Limits on short-range order in an alloy on the fcc lattice

The infinite fcc lattice consists of the integer points (x, y, z) with x + y + z even, with metric R² = x² + y² + z². A fraction θ of the sites hold solute atoms (n = 1), and the rest host atoms (n = 0). Each symmetry class of pairs has a mean P = ⟨nᵢnⱼ⟩ and a Warren–Cowley parameter α = (P − θ²)/(θ − θ²).

class | R² | example | pairs per site
1 | 2 | (0,0,0) to (1,1,0) | 6
2 | 4 | (0,0,0) to (2,0,0) | 3
4 | 8 | (0,0,0) to (2,2,0) | 6
5 | 10 | (0,0,0) to (3,1,0) | 12

Bound α₅ from both sides, over all arrangements with (θ, α₁, α₂, α₄) = (1/3, 0.5, 0.75, 0.5), (1/2, 0.5, 0, 0), (1/2, 0.3, −0.1, −0.05), (1/4, 0, 0.4, 0.15) or (1/2, −0.3, 0.25, −0.3).

An inequality that holds in every state of a small cluster can be averaged over all the cluster's symmetry images. That makes it a linear constraint on the moments (θ, P₁, P₂, P₄, P₅) in any configuration, periodic or not. Below, a, b, c, … are the values on a cluster's sites, in order, and brackets give the classes of their pairs. Coexisting domains of periodic structures attain any weighted mean of their moments.

For (1/3, 0.5, 0.75, 0.5), P = (1 + 2α)/9.
On the regular tetrahedron a (0,0,0), b (1,1,0), c (1,0,1), d (0,1,1) [all pairs in class 1], the integer N = a+b+c+d has ⟨N⟩ = 4θ and ⟨N²⟩ = 4θ + 12P₁, so (N−1)(N−2) ≥ 0 gives L₁ = 1 − 4θ + 6P₁ ≥ 0.
P₁ = (4θ + L₁ − 1)/6 ≥ 1/18, so α₁ ≥ −1/4. Let I be solute atoms only where 2x + z ≡ 0 mod 4 (4-site cell, D0₂₂ order), with moments (1/4, 0, 1/6, 1/12, 0). Let II be solute atoms only where y ≡ 0 mod 2 (2-site cell, L1₀ order), with moments (1/2, 1/6, 1/2, 1/2, 1/6). The mixture (2/3) I + (1/3) II attains it.
On (0,0,0), (1,1,0) [in class 1], L₂ = ⟨a(1−b)⟩ = θ − P₁ ≥ 0.
P₁ = θ − L₂ ≤ 1/3, so α₁ ≤ 1. Let III be the pure host, with moments (0, 0, 0, 0, 0). Let IV be the pure solute, with moments (1, 1, 1, 1, 1). The mixture (2/3) III + (1/3) IV attains it.

Now fix α₁ = 0.5, so that P₁ = 2/9.
On the right triangle a (0,0,0), b (2,0,0), c (1,1,0) [ac, bc in class 1; ab in 2], (a+b−c)(a+b−c−1) ≥ 0 gives L₃ = θ − 2P₁ + P₂ ≥ 0.
P₂ = 2P₁ + L₃ − θ ≥ 1/9, so α₂ ≥ 0. Let V be solute atoms only where x + y − z ≡ 0 mod 4 (2-site cell, L1₁ order), with moments (1/2, 1/4, 0, 1/2, 1/4). The mixture (4/9) III + (4/9) V + (1/9) IV attains it.
On (0,0,0), (2,0,0) [in class 2], L₄ = ⟨b(1−a)⟩ = θ − P₂ ≥ 0.
P₂ = θ − L₄ ≤ 1/3, so α₂ ≤ 1. Let VI be solute atoms only at (0,0,0), with periods (2,0,0), (0,2,0), (0,0,2) (4-site cell, L1₂ order), with moments (1/4, 0, 1/4, 1/4, 0). The mixture (1/3) III + (4/9) VI + (2/9) IV attains it.

Now fix α₂ = 0.75, so that P₁ = 2/9 and P₂ = 5/18.
On (0,0,0), (2,0,0), (0,2,0) [ab, ac in 2; bc in 4], (b+c−a)(b+c−a−1) ≥ 0 gives L₅ = θ − 2P₂ + P₄ ≥ 0.
P₄ = 2P₂ + L₅ − θ ≥ 2/9, so α₄ ≥ 1/2. Let VII be solute atoms only where 2x + z ≡ 0, 1 mod 4 (4-site cell, chalcopyrite-like order), with moments (1/2, 1/6, 1/3, 1/6, 1/6). The mixture (1/2) III + (1/3) VII + (1/6) IV attains it.
On (0,0,0), (2,2,0) [in class 4], L₆ = ⟨b(1−a)⟩ = θ − P₄ ≥ 0.
P₄ = θ − L₆ ≤ 1/3, so α₄ ≤ 1. The mixture (13/36) III + (1/3) VI + (1/9) V + (7/36) IV attains it.

Now fix α₄ = 0.5, so that P₁ = 2/9, P₂ = 5/18 and P₄ = 2/9.
On (−2,0,0), (0,0,0), (1,1,0) [bc in 1; ab in 2; ac in 5], (a−b+c)(a−b+c−1) ≥ 0 gives L₇ = θ − P₁ − P₂ + P₅ ≥ 0.
P₅ = P₁ + P₂ + L₇ − θ ≥ 1/6, so α₅ ≥ 1/4. Let VIII be solute atoms only where z ≡ 0, 1, 2 mod 6 (6-site cell, space group P4/mmm), with moments (1/2, 7/18, 7/18, 5/18, 5/18). The mixture (1/4) III + (2/9) VI + (1/2) VIII + (1/36) IV attains it.
On (0,0,0), (3,1,0), (1,3,0) [bc in 4; ab, ac in 5], (b+c−a)(b+c−a−1) ≥ 0 gives L₈ = θ + P₄ − 2P₅ ≥ 0.
P₅ = (θ + P₄ − L₈)/2 ≤ 5/18, so α₅ ≤ 3/4. Let IX be solute atoms only where z ≡ 0 mod 3 (3-site cell, space group I4/mmm), with moments (1/3, 1/9, 2/9, 1/9, 2/9). The mixture (1/3) III + (1/2) IX + (1/6) IV attains it. These bounds on α₅ span 33% of a lone pair's range, −1/2 to 1. They rule out α₅ = 0.

For (1/2, 0.5, 0, 0), P = (1 + α)/4, so P₁ = 3/8, P₂ = 1/4 and P₄ = 1/4.
P₅ = P₁ + P₂ + L₇ − θ ≥ 1/8, so α₅ ≥ −1/2. Let X be solute atoms only where x + y − z ≡ 0, 2 mod 8 (4-site cell, space group R-3m), with moments (1/2, 3/8, 1/4, 1/4, 1/8). Pure X attains it.
On a (0,0,0), b (2,0,0), c (−1,1,0), d (1,1,0), e (0,2,0) [ac, ad, bd, ce, de in 1; ab, ae, cd in 2; be in 4; bc in 5], N = a+b−c−d+e has ⟨N⟩ = θ and ⟨N²⟩ = 5θ − 10P₁ + 6P₂ + 2P₄ − 2P₅, so N(N−1) ≥ 0 gives L₉ = 2θ − 5P₁ + 3P₂ + P₄ − P₅ ≥ 0.
P₅ = 2θ − 5P₁ + 3P₂ + P₄ − L₉ ≤ 1/8, so α₅ ≤ −1/2. Pure X attains it. That forces α₅ = −1/2.

For (1/2, 0.3, −0.1, −0.05), P = (1 + α)/4, so P₁ = 13/40, P₂ = 9/40 and P₄ = 19/80.
On (0,0,0), (3,1,0), (0,2,0) [ac in 2; ab, bc in 5], (a+b+c−1)(a+b+c−2) ≥ 0 gives L₁₀ = 1 − 3θ + P₂ + 2P₅ ≥ 0.
P₅ = (3θ + L₁₀ − 1 − P₂)/2 ≥ 11/80, so α₅ ≥ −9/20. Let XI be solute atoms only where 5x + 4y − z ≡ 0, 1, 2, 5, 6, 7, 10, 11, 15, 16 mod 20 (20-site cell, space group P1), with moments (1/2, 7/24, 1/5, 11/60, 1/5). Let XII be solute atoms only where 3x + 3y + 5z ≡ 0, 2, 4, 6, 8, 10 mod 24 (12-site cell, space group C2/m), with moments (1/2, 23/72, 7/36, 1/4, 11/72). The mixture (3/40) VII + (3/32) XI + (153/320) XII + (113/320) X only reaches −13/32.
On a (1,−1,0), b (0,0,0), c (2,0,0), d (−1,1,0), e (1,1,0), f (0,2,0), g (2,2,0), add these lines, whose means follow the arrows:
  a + d + e → 3θ
  −(ab + ac + bd + be + ce + df + ef + eg) → −8P₁
  ae + bc + bf + cg + de + fg → 6P₂
  ad + bg + cf → 3P₄
  −(af + ag + cd + dg) → −4P₅
Over 2⁷ states the least sum is 0, so L₁₁ = 3θ − 8P₁ + 6P₂ + 3P₄ − 4P₅ ≥ 0.
P₅ = (3θ − 8P₁ + 6P₂ + 3P₄ − L₁₁)/4 ≤ 77/320, so α₅ ≤ −3/80. Let XIII be solute atoms only where x − z ≡ 0, 1 mod 4 (4-site cell, space group Pmmn), with moments (1/2, 1/4, 1/6, 1/6, 1/4). Let XIV be solute atoms only at (0,0,0), (1,1,0), (0,2,0), (0,1,1), (0,3,1), (0,0,2), with periods (1,0,1), (0,4,0), (3,2,−3) (12-site cell, space group P2₁/m), with moments (1/2, 1/3, 2/9, 2/9, 7/36). Let XV be solute atoms only at (0,0,0), (0,2,0), (0,1,1), (0,3,1), (0,2,2), (0,1,5), with periods (1,−1,0), (2,2,0), (1,1,6) (12-site cell, space group P2₁/m), with moments (1/2, 13/36, 5/18, 5/18, 5/18). The mixture (1/40) V + (3/16) XIII + (9/20) XIV + (27/80) XV only reaches −1/16. These bounds on α₅ span 21% of a lone pair's range, −1 to 1. They rule out α₅ = 0.

For (1/4, 0, 0.4, 0.15), P = (1 + 3α)/16, so P₁ = 1/16, P₂ = 11/80 and P₄ = 29/320.
Trivially P₅ ≥ 0, so α₅ ≥ −1/3. Let XVI be solute atoms only at (1,0,−1), (0,1,−1), (1,−1,0), (0,0,0), (−1,1,0), (1,1,0), (3,3,0), (0,−1,1), (−1,0,1), (1,0,1), (0,1,1), (3,0,3), (0,3,3), with periods (4,4,0), (4,0,4), (0,4,4) (64-site cell, space group Fm-3m), with moments (13/64, 3/32, 1/16, 1/32, 0). Let XVII be solute atoms only at (1,0,−1), (0,1,−1), (1,−1,0), (0,0,0), (−1,1,0), (1,1,0), (0,−1,1), (−1,0,1), (1,0,1), (0,1,1), (1,0,5), (0,1,5), (0,0,6), with periods (2,2,−2), (4,−3,3), (3,3,4) (49-site cell, space group R-3m), with moments (13/49, 1/7, 5/49, 3/49, 1/49). Let XVIII be solute atoms only where 3x + 5y − 3z ≡ 0, 2, 7, 9 mod 15 (15-site cell, space group Immm), with moments (4/15, 13/90, 1/15, 2/45, 1/90). The mixture (101/835) XVI + (5049/13360) I + (967/6680) VI + (1323/6680) XVII + (423/2672) XVIII only reaches −101/334.
On a cluster of 14 sites, optimized weights (not listed), checked on all 2¹⁴ states, give L₁₂ = 49θ + 87P₁ + 11P₂ − 26P₄ − 115P₅ ≥ 0.
P₅ = (49θ + 87P₁ + 11P₂ − 26P₄ − L₁₂)/115 ≤ 539/3680, so α₅ ≤ 103/230. Let XIX be solute atoms only at (0,0,0), with periods (2,2,0), (2,0,2), (0,2,2) (8-site cell, space group Fm-3m), with moments (1/8, 0, 0, 1/8, 0). Let XX be solute atoms only where 3x + 9y − z ≡ 0, 6 mod 24 (12-site cell, space group P-1), with moments (1/6, 1/72, 1/18, 1/36, 5/72). Let XXI be solute atoms only at (0,0,0), (2,2,0), (1,3,0), (1,0,1), (3,2,1), (0,3,1), (1,2,3), (0,2,4), with periods (4,0,0), (2,3,3), (2,3,−3) (36-site cell, space group I4₁/acd), with moments (2/9, 1/27, 0, 5/54, 5/54). The mixture (627/4420) XIX + (333/1105) XX + (567/35360) XXI + (47/2210) VI + (1413/2720) IX only reaches 5329/13260. These bounds on α₅ span 59% of a lone pair's range, −1/3 to 1.

For (1/2, −0.3, 0.25, −0.3), P = (1 + α)/4, so P₁ = 7/40, P₂ = 5/16 and P₄ = 7/40.
On the sites of L₁₁, add:
  −3(a + b + c + d + e + f + g) → −21θ
  ab + ac + bd + be + ce + df + ef + eg → 8P₁
  ae + bc + bf + cg + de + fg → 6P₂
  ad + bg + cf → 3P₄
  af + ag + cd + dg → 4P₅
Over 2⁷ states the least sum is −6, so L₁₃ = 6 − 21θ + 8P₁ + 6P₂ + 3P₄ + 4P₅ ≥ 0.
P₅ = (21θ + L₁₃ − 6 − 8P₁ − 6P₂ − 3P₄)/4 ≥ 7/40, so α₅ ≥ −3/10. The mixture (9/10) VII + (1/40) V + (3/40) XIII attains it.
On a cluster of 15 sites, optimized weights (not listed), checked on all 2¹⁵ states, give L₁₄ = 16 − 51θ + 54P₁ + 6P₂ + 3P₄ − 12P₅ ≥ 0.
P₅ = (16 − 51θ + 54P₁ + 6P₂ + 3P₄ − L₁₄)/12 ≤ 47/240, so α₅ ≤ −13/60. Let XXII be solute atoms only at (1,0,−1), (0,0,0), (−1,1,0), (2,2,0), (1,0,1), (−1,2,1), (1,2,1), (1,−1,2), (0,0,2), (2,2,2), (0,1,3), (0,0,4), with periods (3,3,0), (3,0,3), (0,3,3) (27-site cell, space group C2/m), with moments (4/9, 23/162, 17/81, 23/162, 17/81). Let XXIII be solute atoms only where 3x + 5y − z ≡ 0, 2, 4, 10, 14, 16 mod 24 (12-site cell, space group P1), with moments (1/2, 7/36, 1/4, 7/36, 37/144). Let XXIV be host atoms only at (1,0,−1), (1,−1,0), (0,0,0), (0,2,0), (2,2,0), (−1,0,1), (2,1,1), (−1,2,1), (1,−1,2), (0,0,2), (1,1,2), (0,0,4), with periods (3,3,0), (3,0,3), (0,3,3) (27-site cell, space group I222), with moments (5/9, 41/162, 26/81, 41/162, 26/81). The mixture (27/320) XXII + (23/32) VII + (9/80) XXIII + (27/320) XXIV only reaches −217/960. These bounds on α₅ span 4.2% of a lone pair's range, −1 to 1. They rule out α₅ = 0.

The searches whose results were kept took 7 s.